Inner projections for two electrons in a one-dimensional trap, with screened Coulomb repulsion

Two electrons in ℝ have H = ½(p₁² + p₂² + r₁² + r₂²) + V in oscillator units, with V = 3/(0.25r + r³) at distance r. E is the lowest level with odd relative parity (a triplet) and an unexcited centre of mass.

Bounds are rounded outwards (lower ones down, upper ones up). Gaps come from the printed numbers.

Write the state as f(r) times the free r exp(−r²/4). On f, H = 2 + K + V, and means ⟨…⟩ have the weight r² exp(−r²/2). Here Krᵏ = k rᵏ − k(k + 1) rᵏ⁻², so Kr = −2/r + r and Kr² = −6 + 2r². Its levels are 0, 2, 4, … ⟨Krᵏ⟩ = 0 and ⟨r⟩ = μ = 2√(2/π) ≈ 1.595769 give ⟨r⁻¹⟩ = (1/2)μ, ⟨r²⟩ = 3, ⟨r³⟩ = 4μ, ⟨r⁴⟩ = 15, ⟨r⁵⟩ = 24μ, ⟨r⁶⟩ = 105 and ⟨r⁷⟩ = 192μ.

Schwarz's inequality gives V ≥ |g⟩⟨g|/⟨g²/V⟩ for any g. Choosing g = (K − ε)f makes this weaker repulsion solvable: it lifts as many of K's levels above ε as the quadratic form G = ⟨fg⟩ + ⟨g²/V⟩ has negative directions. Try f = 1 + 6r, with Kf = −12/r + 6r and 1/V = (0.25r + r³)/3:
⟨f²⟩ = ⟨1 + 12r + 36r²⟩ = 1 + 12μ + 108 = 109 + 12μ
⟨f Kf⟩ = ⟨−12/r − 72 + 6r + 36r²⟩ = −6μ − 72 + 6μ + 108 = 36
⟨(0.25r + r³)f²⟩ = ⟨(1/4)r + 3r² + 10r³ + 12r⁴ + 36r⁵⟩ = (1/4)μ + 9 + 40μ + 180 + 864μ = 189 + (3617/4)μ
⟨(0.25r + r³)f Kf⟩ = ⟨−3 − 18r − (21/2)r² − 63r³ + 6r⁴ + 36r⁵⟩ = 111/2 + 594μ
⟨(0.25r + r³)(Kf)²⟩ = ⟨36/r + 108r − 135r³ + 36r⁵⟩ = 18μ + 108μ − 540μ + 864μ = 450μ.
So G ≈ 275.37 − 797.07ε + 543.99ε², negative from 0.558 to 0.907. Hence E − 2 ≥ 0.907.

At ε = 0.93, one level must be lifted:
f = 1 − 4.7r + 0.042r²
g = 9.4/r − 1.182 − 0.329r + 0.04494r²
⟨fg⟩ ≈ ⟨9.4/r − 45.362 + 5.6212r + 1.5416r² − 0.225036r³ + 0.00188748r⁴⟩ ≈ −25.6751
⟨g²/V⟩ ≈ ⟨7.36333/r − 1.8518 + 29.0543r − 7.27198r² − 1.59586r³ + 0.538412r⁴ + 0.000835914r⁵ − 0.00985684r⁶ + 0.000673201r⁷⟩ ≈ 25.6643.
G ≈ −0.0108 < 0, so E − 2 ≥ 0.93. Bazley's projection on 1, 2, 4, 8 and 16 of K's eigenfunctions gives 0.442, 0.704, 0.872, 0.923 and 0.9333.

Building f from the first n of 1, r, r², …, with Rayleigh–Ritz in the same, encloses E − 2. Gaps are relative to V's shift of this level, about 0.935.
n | lower | upper | gap | time
2 | 0.9296 | 0.9385 | 0.95% | 40 ms
3 | 0.9302 | 0.9373 | 0.76% | 9 ms
4 | 0.9313 | 0.9358 | 0.48% | 10 ms
6 | 0.93416 | 0.93484 | 0.073% | 20 ms
8 | 0.934760 | 0.934796 | 0.0039% | 30 ms
12 | 0.9347900 | 0.9347943 | 0.00046% | 70 ms
16 | 0.93479391 | 0.93479403 | 1.3×10⁻⁵% | 0.12 s
24 | 0.9347940229 | 0.9347940243 | 1.5×10⁻⁷% | 0.27 s
So 2.9347940229 ≤ E ≤ 2.9347940243.